Gap of a deformed AKLT model on a decorated honeycomb lattice

Put a spin 3/2 on each vertex of degree 3 of the honeycomb lattice (the hubs), and 3 spins 1 along each edge. Ω is the valence-bond state with one spin-½ singlet on each bond, and with its amplitudes multiplied by √2 for each spin 1 in the state Sᶻ = 0. H sums, over neighbouring pairs, the projector on their states that never occur in Ω, which is its unique ground state. Bound the gap Δ on all large tori.

All bounds and ranges are rounded outwards (lower limits down, upper ones up). The percentage width comes from the printed bounds.

A star is a hub with ℓ sites on each leg. Its zero-energy states are labelled by a free spin ½ at the end of each leg. Their Gram matrix is the hub's symmetrizer, with each site multiplying its leg's σᶻ by 0 and σˣ, σʸ by −1/2. Normalized to mean 1, it has the eigenvalues
ℓ = 1: 5/6 (×4), 1 (×2), 4/3 (×2)
ℓ = 2: 23/24 (×4), 1 (×2), 13/12 (×2)

Neighbouring stars share 2ℓ − 3 sites. Let δ be the cosine of the least nonzero angle between their zero-energy spaces, which such Gram matrices determine. The projectors P on the stars' excited states obey {P,P′} ≥ −δ(P + P′), and other pairs commute. So ΣP has a gap of at least 1 − 3δ:
ℓ | shared sites b | (1/2)ᵇ, for comparison | δ ≤ | 1 − 3δ ≥ | seconds, including any work on the star's gap below
2 | 1 | 0.500 | 0.503 | −0.509 | 0.04
3 | 3 | 0.125 | 0.126 | 0.622 | 0.2

The star with ℓ = 1 can be diagonalized. Its lowest sectors:
Sᶻ | states | zero modes | next level ≥
1/2 | 22 | 3 | 0.1569
3/2 | 17 | 1 | 0.2551
5/2 | 10 | 0 | 0.4852
7/2 | 4 | 0 | 1.4999
Longer legs are glued on one at a time, each sharing one site with the star. Parts with gaps e and e′, whose zero-energy spaces meet at cosine d, have a joint gap of at least [e + e′ − √((e − e′)² + 4ee′d²)]/2. A star's terms add up to at least eP, and no bond lies in more than two stars, so H ≥ (e/2)ΣP.
For ℓ = 3, a leg has e′ ≥ 0.4999. The steps have d ≤ 0.523, 0.506, 0.501 and leave e ≥ 0.102, 0.0715, 0.0514. So Δ ≥ 0.0514 × 0.622/2 ≥ 0.0159.

Upper bound. Act on Ω with Σ(−1)ⁱuᵢOᵢ over the spins 1 of one edge, which by symmetry gives a state orthogonal to it. On that edge and its two hubs, Ω is an unknown mixture within 9 zero-energy states, so the trial energy lies between the extreme eigenvalues of a problem of that size:
O | u | trial energy
Sᶻ | 1, 1, 1 | 0.747 to 0.897
Sᶻ | 1, −1, 1 | 0.471 to 0.916
S⁺ | 1, 1, 1 | 0.293 to 0.414
S⁺ | 5, 4, 5 | 0.296 to 0.41

So the model is gapped, with 0.0159 ≤ Δ ≤ 0.41, a width of 96% of the upper bound.